Cutting an acyclic C₁₃H₁₅ anion into fragments: lower bounds in the Hubbard model

The neutral parent is C₁₃H₁₅, with the SMILES [CH2]C=CC(C=C[CH2])=CC([CH2])=CC=C. Its 13 carbons, numbered in that order, have one π orbital each, and the 12 bonds are 1–2–…–7, 8–9–10, 11–12–13, 4–8 and 9–11. The Hamiltonian is H = −t Σ hᵢⱼ + U Σ nᵢ↑nᵢ↓, where hᵢⱼ = Σσ (c†ᵢσ cⱼσ + h.c.) hops along a bond. Here t = 1 and U = 4, so energies are in units of t.

We bound E₀, the lowest energy of this finite lattice model with 14 π electrons, using interacting pieces of at most five atoms.

Bounds are rounded outwards (lower ones down, upper ones up). Gaps and percentages come from the printed numbers.

From above, the best determinant found, which breaks spin symmetry with |n↑ − n↓| up to 0.87, gives −2.449 and a matrix-product state of bond dimension 200 gives E₀ ≤ −3.960, with a hopping energy of −11.9. For a lower bound, put xᵢ = nᵢ − 1 and qᵢ = xᵢ²/2. Since Σxᵢ = 1, the on-site terms equal 4Σqᵢ + 2, and any multiple μ(Σxᵢ − 1) can be subtracted. If H is cut into pieces, E₀ is at least the sum of their lowest eigenvalues, each taken over all electron numbers N and spins S (Anderson's bound).

Start with the bonds. Each term is shared equally among those of the 12 pieces that contain it. Here μ = 1.8, which leaves a constant of 3.8. Like pieces share a row.

piece | how many | N, S | energy ≥
−h₁₂ + 4q₁ + 2q₂ − 1.8x₁ − 0.9x₂ | 3 | 2, 0 | −1.042
−h₂₃ + 2(q₂ + q₃) − 0.9(x₂ + x₃) | 3 | 2, 0 | −1.237
−h₃₄ + 2q₃ + (4/3)q₄ − 0.9x₃ − 0.6x₄ | 5 | 2, 0 | −1.343
−h₉,₁₀ + (4/3)q₉ + 4q₁₀ − 0.6x₉ − 1.8x₁₀ | 1 | 2, 0 | −1.160

So E₀ ≥ 3.8 − 3×1.042 − 3×1.237 − 5×1.343 − 1.160 = −10.912. The pieces' ground states disagree: ⟨q₂⟩ is 0.111 in {1, 2} but 0.138 in {2, 3} (the symmetry-averaged trial state has 0.116). Moving a little of a term to the piece where it contributes the higher energy raises the sum.

The next table tunes the shares, then adds a free-electron piece that spans the whole graph (its minimum is −Σ|one-electron levels|), and then lets overlapping pieces trade terms Sᵢ·Sⱼ, xᵢxⱼ and longer hops that cancel in the sum. Each entry has its own tuned μ. A piece that lies inside a larger one is dropped.

pieces | how many | atoms in each | equal | tuned | free piece | trades | gap/hopping energy | seconds
bonds | 12 | 2 | −10.72 | −10.65 | −8.10 | −8.10 | 35% | 1.9
stars (an atom and its neighbours) | 9 | 3–4 | −6.02 | −4.93 | −4.93 | −4.92 | 8.1% | 3.5
connected triples | 13 | 3 | −6.51 | −5.95 | −5.81 | −5.69 | 15% | 4.0
connected sets of four | 15 | 4 | −6.81 | −4.79 | −4.79 | −4.69 | 6.1% | 8.2
bonds with all their neighbours | 8 | 4–5 | −5.98 | −4.68 | −4.68 | −4.57 | 5.1% | 6.8

For the bonds with all their neighbours, the three steps remove 64%, 0% and 5% of the equal shares' gap.

Here is a whole certificate on the bonds with all their neighbours, with the shares from the column “tuned” rounded. Here μ = 1.1, which leaves a constant of 3.1. Copies are images under the symmetry (1↔7, 2↔6, 3↔5). A piece's slack is its mean in the symmetry-averaged trial state less its bound.

piece | copies | N, S | energy ≥ | slack
−h₁₂ − 0.92h₂₃ − 0.21h₃₄ + 4q₁ + 3.87q₂ + 2.52q₃ + 0.25q₄ − 1.1x₁ − 1.04x₂ − 0.71x₃ − 0.13x₄ | 2 | 4, 0 | −1.397 | 0.095
−0.08h₂₃ − 0.31h₃₄ − 0.25h₄₅ − 0.27h₄₈ + 0.13q₂ + 0.78q₃ + 1.14q₄ + 0.37q₅ + 0.46q₈ − 0.06x₂ − 0.2x₃ − 0.26x₄ − 0.1x₅ − 0.13x₈ | 2 | 6, 1 | −0.606 | 0.090
−0.23(h₃₄ + h₄₅) − 0.31h₄₈ − 0.08h₈₉ + 0.33(q₃ + q₅) + 1.08q₄ + 0.85q₈ + 0.08q₉ − 0.09(x₃ + x₅) − 0.25x₄ − 0.22x₈ − 0.04x₉ | 1 | 5, 1/2 | −0.568 | 0.083
−0.15h₄₈ − 0.51h₈₉ − 0.49h₉,₁₀ − 0.36h₉,₁₁ + 0.14q₄ + 1.49q₈ + 1.84q₉ + 1.97q₁₀ + 0.54q₁₁ − 0.07x₄ − 0.38x₈ − 0.47x₉ − 0.54x₁₀ − 0.17x₁₁ | 1 | 5, 1/2 | −0.932 | 0.087
−0.41h₈₉ − 0.51h₉,₁₀ − 0.47h₉,₁₁ − 0.13h₁₁,₁₂ + 0.74q₈ + 1.86q₉ + 2.03q₁₀ + 1.26q₁₁ + 0.22q₁₂ − 0.24x₈ − 0.48x₉ − 0.56x₁₀ − 0.32x₁₁ − 0.09x₁₂ | 1 | 6, 0 | −0.928 | 0.087
−0.17h₉,₁₁ − 0.87h₁₁,₁₂ − h₁₂,₁₃ + 0.22q₉ + 2.2q₁₁ + 3.78q₁₂ + 4q₁₃ − 0.11x₉ − 0.61x₁₁ − 1.01x₁₂ − 1.1x₁₃ | 1 | 4, 0 | −1.346 | 0.092

So E₀ ≥ 3.1 − 2×1.397 − 2×0.606 − 0.568 − 0.932 − 0.928 − 1.346 = −4.680. The slacks of all copies add up to 0.719, which is this certificate's gap up to rounding, and 26% of that lies in the piece on {1, 2, 3, 4} and its image. The best entry in the table of all the cuts gives −4.57 ≤ E₀ ≤ −3.960.